Closed-form bounds for a C₁₁H₁₁ radical with one hexagon in the Hubbard model

The molecule is C₁₁H₁₁, with the SMILES [CH2]C1=CC(C=C)=CC(=C)C1=C. Its 11 carbons, numbered in that order, have one π orbital each, and the 11 bonds are 1–2–3–4–5–6, 7–8–9, 10–11, 2–10, 4–7 and 8–10. The Hamiltonian is H = −t Σ hᵢⱼ + U Σ nᵢ↑nᵢ↓, where hᵢⱼ = Σσ (c†ᵢσ cⱼσ + h.c.) hops along a bond. Here t = 1 and U = 6, so energies are in units of t.

We bracket E₀, the lowest energy of this finite lattice model with 11 π electrons, from the bond graph and its spectrum. Working figures are rounded, while bounds come from interval arithmetic.

Bounds are rounded outwards (lower ones down, upper ones up), and working figures to the nearest. Gaps and percentages come from the printed bounds, and a percentage after “at least” is rounded down.

The graph is bipartite, with the six atoms 1, 3, 5, 7, 9 and 10 on one sublattice and five on the other, so by Lieb's theorem the ground state has spin 1/2. Its adjacency matrix A has one zero eigenvalue, and the others are ±x, where y = x² solves y⁵ − 11y⁴ + 40y³ − 58y² + 30y − 4 = 0. So x = 2.320, 1.656, 1.414, 0.820 and 0.449. Dropping the repulsion gives E₀ ≥ −2Σx ≥ −13.319.

At half filling the repulsion equals 3Σ(nᵢ − 1)². Give each atom all of its repulsion and half of each hop. Its d neighbours act as one orbital with hopping √d/2, so that star's lowest energy is 1.5 − √(2.25 + d). With four of degree 1, three of degree 2 and four of degree 3, E₀ ≥ −4×0.3028 − 3×0.5616 − 4×0.7913 = −6.0612.

Langer and Mattis's bound splits H − 16.5 by spin, into two copies of Tσ + 1.5Σsᵢ(nᵢσ − ½), where Tσ is one spin's hopping and sᵢ = 2nᵢ,−σ − 1 = ±1 is conserved. With s the diagonal matrix of those signs, each is at least −½tr√(A² + 2.25 − 1.5(As + sA)). Changing sign on one sublattice reverses only the last term, so by concavity it can be dropped:
E₀ ≥ 16.5 − tr√(A² + 2.25) ≈ 16.5 − 2(2.763 + 2.234 + 2.061 + 1.710 + 1.566) − 1.5 = −5.668, and the certified bound is E₀ ≥ −5.669.

For upper bounds, let the two spins fill the negative levels of −A with opposite staggered potentials ±Δ. At Δ = 2.7, with ω = √(x² + Δ²), each eigenvalue ±x contributes −x²/ω to the hopping energy and Δ/ω to the total staggered moment.

x | eigenvalues | ω | x²/ω | Δ/ω
2.320 | 2 | 3.560 | 1.512 | 0.758
1.656 | 2 | 3.167 | 0.866 | 0.853
1.414 | 2 | 3.048 | 0.656 | 0.886
0.820 | 2 | 2.822 | 0.238 | 0.957
0.449 | 2 | 2.737 | 0.074 | 0.986
0.000 | 1 | 2.700 | 0.000 | 1.000

The hopping energy is −6.692, and the moment per atom is m = 0.8982. Each atom's double occupancy is (1 − mᵢ²)/4, and uneven moments only lower the total, so this spin-density wave's repulsion is at most 16.5(1 − m²) ≈ 3.188, and E₀ ≤ −3.503. A self-consistent unrestricted determinant reaches −3.532, with |n↑ − n↓| = 0.95 (1, 9, 11), 0.94 (6), 0.89 (3, 5, 7) and 0.84 (2, 4, 8, 10) on the atoms in brackets.

A product of singlets puts the six-electron ground state on the hexagon {2, 3, 4, 7, 8, 10} (at most −2.6485) and the two-electron one on 5–6 (3 − √13 = −0.6056), and leaves one electron on each of atoms 1, 9 and 11. The other four bonds average to zero, so E₀ ≤ −3.254.

With the unrestricted determinant, −5.669 ≤ E₀ ≤ −3.532, a gap of 61% of that state's binding energy from separate atoms. A Lanczos vector over 213,444 determinants reaches −4.508, so at least 45% of that gap is on the upper side. Redoing the closed-form constructions at other U gives:

U | E₀ ≥ | ≤ spin-density wave | ≤ product of singlets | gap to the best of these
0.5 | −12.149 | −11.956 | −9.040 | 1.6%
1 | −11.132 | −10.610 | −8.162 | 4.9%
2 | −9.472 | −8.103 | −6.645 | 17%
4 | −7.165 | −4.992 | −4.497 | 44%
8 | −4.642 | −2.678 | −2.520 | 73%
16 | −2.609 | −1.365 | −1.306 | 91%